Ground-space overlaps and the gap of a 5-state chain with a matrix-product ground state

On an infinite chain with the states |0⟩, |1⟩, |2⟩, |3⟩, |4⟩, Ω has amplitudes ⋯A(s₁)A(s₂)⋯, where
A(0) = [[0,0,1], [1,0,0], [0,1,0]]
A(1) = [[0,0,0], [0,0,0], [0,0,2]]
A(2) = [[1,0,0], [0,1,0], [0,0,1]]
A(3) = [[0,0,0], [0,0,1], [2,0,0]]
A(4) = [[0,1,0], [0,0,1], [1,0,0]]
In H = Σhᵢ, each h projects 2 adjacent sites on the kernel of their density matrix in Ω. Bound the bulk gap Δ.

All bounds are rounded outwards (lower ones down, upper ones up). Percentages come from the printed bounds.

The entries of A(s₁)A(s₂) give the 2-site states that occur in Ω:
(1,1): 2|03⟩ + |04⟩ + |22⟩ + |40⟩
(1,2): |00⟩ + |24⟩ + |42⟩
(1,3): 2|01⟩ + |02⟩ + |20⟩ + |43⟩ + |44⟩
(2,1): |02⟩ + |20⟩ + 2|33⟩ + |34⟩ + 2|43⟩ + |44⟩
(2,2): |04⟩ + |22⟩ + |30⟩ + |40⟩
(2,3): |00⟩ + |23⟩ + |24⟩ + 2|31⟩ + |32⟩ + 2|41⟩ + |42⟩
(3,1): |00⟩ + 4|13⟩ + 2|14⟩ + 2|23⟩ + |24⟩ + 2|32⟩ + |42⟩
(3,2): |02⟩ + 2|10⟩ + |20⟩ + 2|34⟩ + |44⟩
(3,3): |03⟩ + |04⟩ + 4|11⟩ + 2|12⟩ + 2|21⟩ + |22⟩ + 2|30⟩ + |40⟩
They span 9 of 25 dimensions. Products of length 2 span all 3×3 matrices and 3 sites have exactly 9 zero-energy states. So on any longer stretch those differ only by their end indices, and Ω is the infinite chain's only one.

Lower bounds. Let εₘ be the least nonzero level of m consecutive terms with open ends. Terms more than 1 apart commute, so their products are ≥ 0, and ‖h‖ ≤ 1. Squaring the block and adding its translates, as Knabe did, then gives Δ ≥ (mεₘ − 1)/(m − 1), which no length below makes positive. A semidefinite program also finds a γ for which H² − γH splits into positive m-term pieces and positive distant products, so Δ ≥ γ.
m | largest matrix | εₘ ≥ | unknowns in the program | γ | seconds
2 | 42 | 0.0700 | 43 | fails (≈ −0.45) | 0.06
3 | 209 | 0.0703 | 2301 | 0.0258 | 6

The transfer map E(X) = ΣA(s)XA(s)ᵀ is [[1,1,1], [1,1,2], [5,1,5]] on X₁₁,X₂₂,X₃₃ and [[1,1,1], [1,1,3], [1,1,1]] on X₁₂,X₂₃,X₃₁ (likewise transposed). From x²(x² − 3x − 2)²(x³ − 7x² + 3x − 4) = 0 its top eigenvalue is λ = 6.639, with left eigenvector L = diag(1, 0.3644, 1.055) and right R = diag(1, 1.607, 4.032). The next in modulus is 3.562, so the correlation length is 1.61.

Inner products of n-site ground states are entries of Eⁿ, here block by block:
E²: [[7,3,8], [12,4,13], [31,11,32]]; [[3,3,5], [5,5,7], [3,3,5]]
E³: [[50,18,53], [81,29,85], [202,74,213]]; [[11,11,17], [17,17,27], [11,11,17]]
They fix δ = ‖G_XY G_YZ − G_XYZ‖, where G projects on the zero-energy states of adjacent stretches X, Y, Z. Following Fannes, Nachtergaele and Werner, cover the chain by blocks XY of m terms, s = |X| = |Z| sites apart. Each is at least εₘ(1 − G), and those projectors add up to an operator with gap at least 1 − 2δ. Averaging over the s placements gives Δ ≥ (s/m)εₘ(1 − 2δ):
2+1+2 sites: δ ≤ 0.855, no bound
2+2+2 sites: δ ≤ 0.398, Δ ≥ (2/3)·0.0703·0.204 ≥ 0.00956
Nachtergaele's martingale method instead sorts an excitation by the leftmost site Z at which it leaves the ground space. If YZ has n sites and m terms, X is infinite and δ√n < 1, then Δ ≥ εₘ(1 − δ√n)²/m:
∞+2+1 sites: δ ≤ 0.364, δ√3 ≤ 0.631, Δ ≥ 0.0700·0.369²/2 ≥ 0.00476
∞+3+1 sites: δ ≤ 0.199, δ√4 ≤ 0.398, Δ ≥ 0.0703·0.602²/3 ≥ 0.00849

One site has density matrix [[0.15715,0,0,0,0], [0,0.43888,0.21944,0,0], [0,0.21944,0.15063,0,0], [0,0,0,0.14676,0.09233], [0,0,0,0.09233,0.10658]]. A single mode Σₓe^(ikx)(Oₓ − ⟨O⟩)Ω is orthogonal to Ω, so Δ is at most its energy f/S, where f and S are the Fourier sums over all x of ⟨O₀†HOₓ⟩ and of the connected Cₓ = ⟨O₀†Oₓ⟩. Cₓ and S come from unrounded values. The 9 best distinct bounds from the |s⟩⟨t|, with k the best multiple of π/2 or π/3 for each O:
O | ⟨O⟩ | C₀, C₁, C₂ | f | k | S | Δ ≤
|0⟩⟨1| | 0 | 0.439, 0, 0.0299 | 0.355 − 0.0622 cos k | 0 | 0.546 | 0.537
|0⟩⟨4| | 0 | 0.107, 0.0227, 0.0113 | 0.1120 − 0.001541 cos k | 0 | 0.2008 | 0.551
|1⟩⟨0| | 0 | 0.157, 0, 0.0299 | 0.0982 − 0.0123 cos k | 0 | 0.264 | 0.326
|1⟩⟨1| | 0.439 | 0.246, 0.0718, 0.00654 | 0.2017 + 0.008760 cos k | 0 | 0.4015 | 0.525
|1⟩⟨3| | 0 | 0.147, 0, 0.0199 | 0.1243 − 0.02668 cos k | 0 | 0.2260 | 0.432
|1⟩⟨4| | 0 | 0.107, 0, 0.00996 | 0.0832 − 0.00439 cos k | 0 | 0.146 | 0.540
|3⟩⟨0| | 0 | 0.157, 0.0331, 0.00874 | 0.125 − 0.00776 cos k | 0 | 0.258 | 0.455
|3⟩⟨1| | 0 | 0.439, 0, 0.0199 | 0.3263 − 0.06611 cos k | 0 | 0.5181 | 0.503
|3⟩⟨2| | 0 | 0.151, 0.0221, 0.00959 | 0.119 + 0.00403 cos k | 0 | 0.236 | 0.522
Optimizing a plane wave of one tensor that replaces the A's on 1, 2, 3 sites (36, 180, 900 parameters, 6 s) gives Δ ≤ 0.0508, 0.0467, 0.0458 at k = 0.

So 0.0258 ≤ Δ ≤ 0.0458, a width of 44% of the upper bound. Overlapping blocks reach 21% of the upper bound, and the martingale method 19%.